Weighted clusters for the spin-1 Heisenberg model with single-ion anisotropy on a bond-depleted pyrochlore lattice, J = (1, 1, 1, 1), Δ = 1, D = −0.5

Spins 1 sit on an infinite pyrochlore lattice with 1/3 of its bonds removed. Its 3D cell has four sites (A1, A2, B, C), and A2(1,0,0) is A2 shifted by (1,0,0) cells. Each cell's eight bonds form four symmetry classes:
class 1, J₁ = 1: A1–A2, A1–A2(1,0,0) (making chains)
class 2, J₂ = 1: A1–C, A2–C(0,0,1) (making three-site paths)
class 3, J₃ = 1: A1–B(0,1,0), A2–B (making three-site paths)
class 4, J₄ = 1: A1–B, A2–B(−1,1,0) (making three-site paths)
H = Σ J (SˣᵢSˣⱼ + SʸᵢSʸⱼ + Δ SᶻᵢSᶻⱼ) + D Σ (Sᶻᵢ)² counts each bond once, with Δ = 1, D = −0.5 and ħ = 1. Bound the ground-state energy per site, e.

Bounds are rounded outwards (lower ones down, upper ones up). Gaps and percentages come from the printed numbers.

Let t₁, t₂, t₃, t₄ be the means of ⟨SˣSˣ + SʸSʸ⟩ over each class, z₁, z₂, z₃, z₄ those of ⟨SᶻSᶻ⟩ over each class and q(A), q(B), q(C) those of ⟨(Sᶻ)²⟩ over each letter's sites. Then e = 0.5 t₁ + 0.5 t₂ + 0.5 t₃ + 0.5 t₄ + 0.5 z₁ + 0.5 z₂ + 0.5 z₃ + 0.5 z₄ − 0.25 q(A) − 0.125 q(B) − 0.125 q(C). One bond splits by its total Sᶻ, with levels −2, 1, −1, −1, 1, 1. (Sᶻ)² is 0 or 1. Term by term, e ≥ −2 × 2 − 0.5 = −4.5000.

Any state bounds e from above. These repeat a unit along the given cell vectors, perhaps with commuting or disjoint gates on top, so that interval arithmetic can evaluate them on the infinite lattice.
optimized unit | repeated by | e ≤
eight unentangled spins | (1,0,0) (1,−1,1) (0,1,1) | −1.6548
one 10-site and two 7-site clusters | (1,0,2) (1,−1,−1) (0,2,0) | −1.8102
one 10-site, one 9-site and one 5-site cluster joined by seven 3-site and one 2-site gate | (2,−1,0) (1,0,2) (1,−2,0) | −1.9132

For Anderson's cluster bound, spread one cell's total couplings, 2 for t₁, 2 for t₂, 2 for t₃, 2 for t₄, 2 for z₁, 2 for z₂, 2 for z₃, 2 for z₄, −1 for q(A), −0.5 for q(B) and −0.5 for q(C), over the matching terms in a cluster, to make an operator W. Averaged over its symmetry copies, ⟨W⟩ = 4e in the ground state, so e ≥ λ/4 for its lowest eigenvalue λ. The weights can be tuned, and other terms added with weights that cancel over equivalent places, since neither changes that average. These are five of 38 clusters tried with tuned weights, each the best trade-off of bound and simplicity in its size range, except IV, picked as a weaker contrast:
I, A1 with three of its five neighbours and one further site: A1, A2, B, C, C(0,0,1)
II, A1 with its five neighbours: A1, A2, B, A2(1,0,0), B(0,1,0), C
III, A1 with its five neighbours and one further site: A1, A2, B, A2(1,0,0), B(0,1,0), C, C(0,0,1)
IV, C with its two neighbours and four further sites: C, A1, A2(0,0,−1), A1(0,0,−1), A2(1,0,0), B(0,1,0), B(0,0,−1)
V, A1 with its five neighbours and three further sites: A1, A2, B, A2(1,0,0), B(0,1,0), C, A2(0,1,0), A1(0,1,0), C(0,0,1)

The table has certified lower bounds on e, with the number of free weights in brackets. The gap is from a row's best bound to the best trial state's energy, relative to 1.5799, that state's depth below the infinite-temperature energy −1/3.
cluster | sites | bonds by class | equal weights | tuned weights | added pair terms | added three-site terms | gap | seconds
I | 5 | 1+2+1+1 | −2.2681 | −2.2681 (4) | −2.2681 (5) | none free | 22% | 0.2
II | 6 | 2+1+2+2 | −2.3553 | −2.1665 (9) | −2.1462 (12) | −2.1449 (19) | 15% | 0.4
III | 7 | 2+2+2+2 | −2.2261 | −2.1476 (12) | −2.1267 (22) | −2.1231 (50) | 13% | 4
IV | 7 | 2+2+2+2 | −2.2994 | −2.2977 (1) | none free | none free | 24% | 0.5
V | 9 | 3+2+3+3 | −2.3044 | −2.1330 (20) | −2.1156 (36) | not run | 13% | 32
On V, tuned weights close 44% of the gap from −2.3044 and added pair terms 4.4%. The 6 sites of II beat the 7 of IV by 0.1528.

Number the sites of I from 1 to 5. Equal weights put 2 for t₁ on 1–2; 1 for t₂ on 1–4, 2–5; 2 for t₃ on 2–3; 2 for t₄ on 1–3; 2 for z₁ on 1–2; 1 for z₂ on 1–4, 2–5; 2 for z₃ on 2–3; 2 for z₄ on 1–3; −0.5 for q(A) on 1, 2; −0.5 for q(B) on 3; −0.25 for q(C) on 4, 5. For total Sᶻ = 0, 1, 2, 3, 4, W's lowest levels are −9.0527, −9.0723, −8.4565, −5.9615, −0.6689, and no other sector goes below the least of them. Interval Cholesky factorization proves W ≥ −9.0724, so e ≥ −2.2681.

The best lower bound is the table's entry for V with added pair terms, whose certificate isn't printed. So −2.1156 ≤ e ≤ −1.9132, which is 0.2584 to 0.4608 below the unentangled state's −1.6548.
uncertified mean | optimum of cluster V | best trial state | difference × coefficient in e
t₁ | −0.2665 | −0.1749 | 0.0458
t₂ | −0.9593 | −0.6325 | 0.1634
t₃ | −0.4226 | −0.4137 | 0.0045
t₄ | −0.4367 | −0.4457 | −0.0045
z₁ | −0.0014 | −0.3410 | −0.1698
z₂ | −0.6218 | −0.6328 | −0.0055
z₃ | −0.3809 | −0.2076 | 0.0867
z₄ | −0.3865 | −0.2166 | 0.0850
q(A) | 0.7258 | 0.7722 | −0.0116
q(B) | 0.8143 | 0.6936 | 0.0151
q(C) | 0.7558 | 0.8081 | −0.0065
The last column adds up to 0.2026, which differs from cluster V's gap of 0.2024 owing to rounding.

Retuning cluster III, without added terms, at other values of D gives these bounds, beside some of its uncertified means:
D | e ≥ | q(A) | q(B) | q(C)
−1.1 | −2.6128 | 0.78 | 0.88 | 0.81
−0.9 | −2.4529 | 0.76 | 0.86 | 0.78
−0.7 | −2.2977 | 0.73 | 0.83 | 0.76
−0.3 | −2.0031 | 0.69 | 0.74 | 0.71
−0.1 | −1.8642 | 0.68 | 0.69 | 0.68
0.3 | −1.6036 | 0.63 | 0.60 | 0.61
Used as a trial state at another D, the original ground state has energy e + (0.5 q(A) + 0.25 q(B) + 0.25 q(C))(D + 0.5), which can't be below that row's bound. Since e ≤ −1.9132, D = 0.3 gives 0.5 q(A) + 0.25 q(B) + 0.25 q(C) ≥ (−1.6036 + 1.9132)/0.8 ≥ 0.387.